Pairing of 6 active electrons in Hückel levels of a truncated icosahedron: quasi-spin bounds

Above a frozen core, the model keeps three levels (t_1g, h_g, t_2u) at ε = 0, 0.92, 1.06 (in model units), with room for 3, 5, 3 time-reversed pairs. Of the 6 electrons, one in t_1g and one in t_2u stay unpaired (seniority 2), and their fixed energy 1.06 is left out. With p_j pairs in level j, and S₊ = Σ S_j₊ creating a pair in any state,
H = 1.84 p₂ + 2.12 p₃ − G S₊S₋, G = 0.6.
Bound the lowest energy E in this sector.

Bounds are rounded outwards (lower ones down, upper ones up), and the terms that go into them to the safe side. Gaps come from the printed numbers, unless stated otherwise.

Blocking leaves Ω = 2, 5, 2 places for 2 pairs. The levels are quasi-spins 1, 5/2, 1, with S_j₊S_j₋ = p_j(Ω_j − p_j + 1). The Fermi sea p = (2, 0, 0) gives E ≤ 0 − 0.6·(2·1) = −1.2. The total quasi-spin is ≤ 9/2, so its Casimir gives S₊S₋ ≤ 2·8 = 16 and E ≥ 0 − 0.6·16 = −9.6. The state φ that attains 16 fills each level to 2/9, and has energy (2/9)·13.44 − 9.6 ≤ −6.61.

Cauchy–Schwarz. With weights w = 0.296, 0.51, 0.194 of sum 1, S₊S₋ ≤ Σ S_j₊S_j₋/w_j, so H ≥ Σ f_j(p_j) with convex f_j:
f₁ = −(0.6/0.296) p(3 − p), increments −4.05, 0
f₂ = 1.84 p − (0.6/0.51) p(6 − p), increments −4.04, −1.69, 0.66, 3.02, 5.37
f₃ = 2.12 p − (0.6/0.194) p(3 − p), increments −4.07, 2.12
The 2 smallest increments end at −4.05 (next: −4.04) and give p = (1, 0, 1), so E ≥ −4.055 + 0 − 4.066 ≥ −8.13.

Schur complement. The state φ draws 2 of 9 places without replacement, so its energy variance is (2·7/8)·[25.9168/9 − (13.44/9)²] ≤ 1.137. Orthogonal to φ the quasi-spin is ≤ 7/2, so S₊S₋ ≤ 1·7 and H ≥ 0 − 0.6·7 = −4.2. With φ's energy rounded down, the lower root of (−6.614 − E)(−4.2 − E) = 1.137 gives E ≥ −7.018.

Barta. No off-diagonal element of H is positive, so E is at least the least local energy Hψ/ψ of any ψ > 0. With the amplitude Π x_j^p_j on each placement of the 2 pairs, Hψ/ψ = Σ 2ε_j p_j − G[2 + (Σ p_j/x_j)(Σ (Ω_j − p_j) x_j)]. For x = 1, 0.6876, 0.6564, the five lowest of the 6 fillings p and the highest are
(0, 2, 0): 3.68 − 0.6·(2 + 2.90867·5.3756) ≥ −6.9016
(0, 0, 2): 4.24 − 0.6·(2 + 3.0469227·5.438) ≥ −6.9015
(2, 0, 0): 0 − 0.6·(2 + 2·4.7508) ≥ −6.9010
(0, 1, 1): 3.96 − 0.6·(2 + 2.9778·5.4068) ≥ −6.9003
(1, 1, 0): 1.84 − 0.6·(2 + 2.45434·5.0632) ≥ −6.8161
(1, 0, 1): 2.12 − 0.6·(2 + 2.52347·5.0944) ≥ −6.7934
So E ≥ −6.9016.

Two-level pieces. Write H as a sum of two pieces, each with one step of the spectrum and a share of G, so that E is at least the sum of their minima. With q pairs above level k, a piece is tridiagonal in q, for two quasi-spins that Perron–Frobenius makes maximal.
k | piece | quasi-spins | q | lowest ≥
1 | 1.84 q − 0.546 S₊S₋ | 1, 7/2 | 0 to 2 | −6.1130
2 | 0.28 q − 0.054 S₊S₋ | 7/2, 1 | 0 to 2 | −0.7780
Piece 1 has diagonal (−1.092, −3.074, −2.872) and off-diagonal −0.546·(√14, √24). Shifted by 6.1130, its pivots are 5.02, 2.21, 0.00027 > 0.
Piece 2 has diagonal (−0.648, −0.206, 0.452) and off-diagonal −0.054·(√24, √14). Shifted by 0.7780, its pivots are 0.130, 0.0337, 0.017 > 0.
Summing both, E ≥ −6.8910.

The projected BCS state (S₁₊ + 0.69 S₂₊ + 0.66 S₃₊)²|blocked⟩/2! has a squared norm of about 12.0, the t² coefficient of (1 + t)² (1 + 0.4761 t)⁵ (1 + 0.4356 t)². It has ⟨p⟩ ≈ 0.707, 0.945, 0.349 and, from unrounded values, Σ 2ε_j⟨p_j⟩ ≤ 2.47743 and ⟨S₊S₋⟩ ≥ 15.5486, so E ≤ 2.47743 − 0.6·15.5486 ≤ −6.8517. Barta's least and greatest local energies Hψ/ψ for a converged ψ > 0 (6 components, 10 ms) give −6.8520 ≤ E ≤ −6.8519, with ⟨p⟩ ≈ 0.704, 0.948, 0.348. That upper bound is a gain of 5.6519 on the sea, of which this projected state misses 0.0035%.

The column G = 0.6 gives the gap from each lower bound above to −6.8519, as a share of that gain. The other two use their own gains, and retuned, unrounded bounds.
method | G = 0.15 | G = 0.6 | G = 2.4 | time
Casimir | 554% | 49% | 9.6% | <1 ms
Cauchy–Schwarz | 14% | 23% | 16% | 30 ms
Schur | 297% | 2.9% | 0.021% | <1 ms
Barta | 41% | 0.88% | 0.028% | 10 ms
two-level pieces | 6.7% | 0.69% | 0.034% | 10 ms